Exact dimer ground states of a spin-(1, 1, ½, ½) chain with two dimers per cell

Each cell n ∈ ℤ has spins aₙ, bₙ, cₙ and dₙ of lengths 1, 1, ½ and ½ (ħ = 1), in that order. With Tₙ = aₙ + bₙ and Uₙ = cₙ + dₙ,

H = D + λV, D = Σₙ [0.5 Tₙ² + 0.5 Uₙ²], V = Σₙ [cₙ·Tₙ + 2 dₙ·Uₙ₊₁ − aₙ·Uₙ + 2 aₙ₊₁·Uₙ].

Singlets on these dimers have energy 0. Bracket the range −λ₋ ≤ λ ≤ λ₊ in which no state is lower.

Bounds are rounded outwards (lower ones down, upper ones up), but values after ≈ are rounded to the nearest. Percentages come from the printed bounds.

If C is a spin, or a sum of spins, outside a dimer of total spin T, and has length at most ℓ, then −r T²/2 ≤ C·T ≤ ℓ T²/2, with r = 1 for ℓ = ½ and ℓ + 1 otherwise, the triplet being the worst case. H ≥ 0 as long as each dimer's term in D pays for its terms in λV.

For λ > 0, the terms of V, grouped by dimer, obey cₙ·Tₙ ≥ −Tₙ²/2 and 2 (dₙ₋₁ + aₙ₊₁)·Uₙ − aₙ·Uₙ ≥ −(5 + 1) Uₙ²/2, so λ₊ ≥ 1/6. H is also the sum of the translates of

0.125 T₂² + 0.375 T₃² + 0.5 U₂² + λ[c₂·T₂ + 2 d₁·U₂ − a₂·U₂ + 2 a₃·U₂],

which on d₁…b₃ first turns negative at |λ| = 0.2494 for total spin ½, 0.3059 for 3/2, 0.4105 for 5/2 and 0.6260 for 7/2 (and no sooner for any other), so λ₊ ≥ 0.249.

Any state with ⟨λV⟩ < 0 wins once |λ| > ⟨D⟩/|⟨V⟩|. Trial states that gained little or nothing are left out. As a product state that repeats every two cells, couple c₁ + b₂ (spin 3/2) with a₂ to total spin ½, pointing down, so that ⟨c₁·a₂⟩ = −5/6, ⟨a₂·b₂⟩ = −5/3, ⟨cᶻ₁⟩ = −5/18, ⟨bᶻ₂⟩ = −5/9 and ⟨aᶻ₂⟩ = 1/3; likewise c₂ + b₃ with a₃, pointing up; point d₂ up and d₁ down. Per cell this has ⟨D⟩ = 11/9 and ⟨V⟩ = −251/81, so λ₊ ≤ 99/251 ≈ 0.3944. The best state of a finite run, with singlets elsewhere, gives λ₊ ≤ 0.3416 on c₁…b₃ (total spin 0) and 0.3393 on c₁…d₃ (0). Matrix-product states of bond dimension χ give λ₊ ≤ 1.4370/4.6315 ≤ 0.3103 (χ = 4), 1.1217/4.1120 ≤ 0.2728 (χ = 8) and 1.0251/3.7897 ≤ 0.2705 (χ = 16). The shares printed above for d₁…b₃ are rounded, so its optimized bound below is higher. Sharing each term among its copies in a cluster, equally or optimally, gives these lower bounds on λ₊:

best cluster tried of each length | equal shares | optimized | short of 0.2705 by | time
c₁…d₂ | 0.241 | 0.241 | 11% | 0.06 s
d₁…b₃ | 0.244 | 0.250 | 7.6% | 0.09 s
c₁…b₃ | 0.240 | 0.251 | 7.2% | 0.2 s
d₁…d₃ | 0.187 | 0.2607 | 3.6% | 1 s
c₁…d₃ | 0.250 | 0.2641 | 2.4% | 4 s

So 0.2641 ≤ λ₊ ≤ 0.2705. The lower bound comes from the row c₁…d₃, and the upper from the state with χ = 16, by separate certificates that are not printed.

For λ < 0, the terms of −V, grouped by dimer, obey −cₙ·Tₙ ≥ −(1/2) Tₙ²/2 and aₙ·Uₙ − 2 (dₙ₋₁ + aₙ₊₁)·Uₙ ≥ −(2 + 3) Uₙ²/2, so λ₋ ≥ 1/5. H is also the sum of the translates of

0.5 T₂² + 0.24 U₁² + 0.26 U₂² + λ[c₂·T₂ + 2 d₁·U₂ − a₂·U₂ + 2 a₂·U₁],

which on c₁…d₂ first turns negative at |λ| = 0.6792 for total spin 0, 0.3794 for 1, 0.5024 for 2 and 0.7940 for 3 (and no sooner for any other), so λ₋ ≥ 0.379.

As a product state that repeats every cell, couple c₁ + a₂ (spin 3/2) with b₂ to total spin ½, pointing up, so that ⟨c₁·b₂⟩ = −5/6, ⟨a₂·b₂⟩ = −5/3, ⟨cᶻ₁⟩ = 5/18, ⟨aᶻ₂⟩ = 5/9 and ⟨bᶻ₂⟩ = −1/3; point d₁ up. Per cell this has ⟨D⟩ = 11/9 and ⟨V⟩ = 53/27, so λ₋ ≤ 33/53 ≈ 0.6226. Finite runs give λ₋ ≤ 0.5361 on a₁…b₂ (total spin 1), 0.4434 on c₁…b₃ (1) and 0.4405 on c₁…d₃ (1). Matrix-product states give λ₋ ≤ 0.5865/1.3770 ≤ 0.426 (χ = 8), 0.4818/1.1784 ≤ 0.4089 (χ = 16) and 0.5636/1.3909 ≤ 0.4053 (χ = 32). Clusters give these lower bounds on λ₋:

best cluster tried of each length | equal shares | optimized | short of 0.4053 by | time
c₁…d₂ | 0.377 | 0.379 | 6.5% | 0.04 s
c₁…a₃ | 0.266 | 0.379 | 6.5% | 0.06 s
c₁…b₃ | 0.296 | 0.3809 | 6.0% | 0.2 s
d₁…d₃ | 0.260 | 0.381 | 6.0% | 0.8 s
c₁…d₃ | 0.324 | 0.391 | 3.5% | 3 s

So 0.391 ≤ λ₋ ≤ 0.4053. The lower bound comes from the row c₁…d₃, and the upper from the state with χ = 32, by separate certificates that are not printed.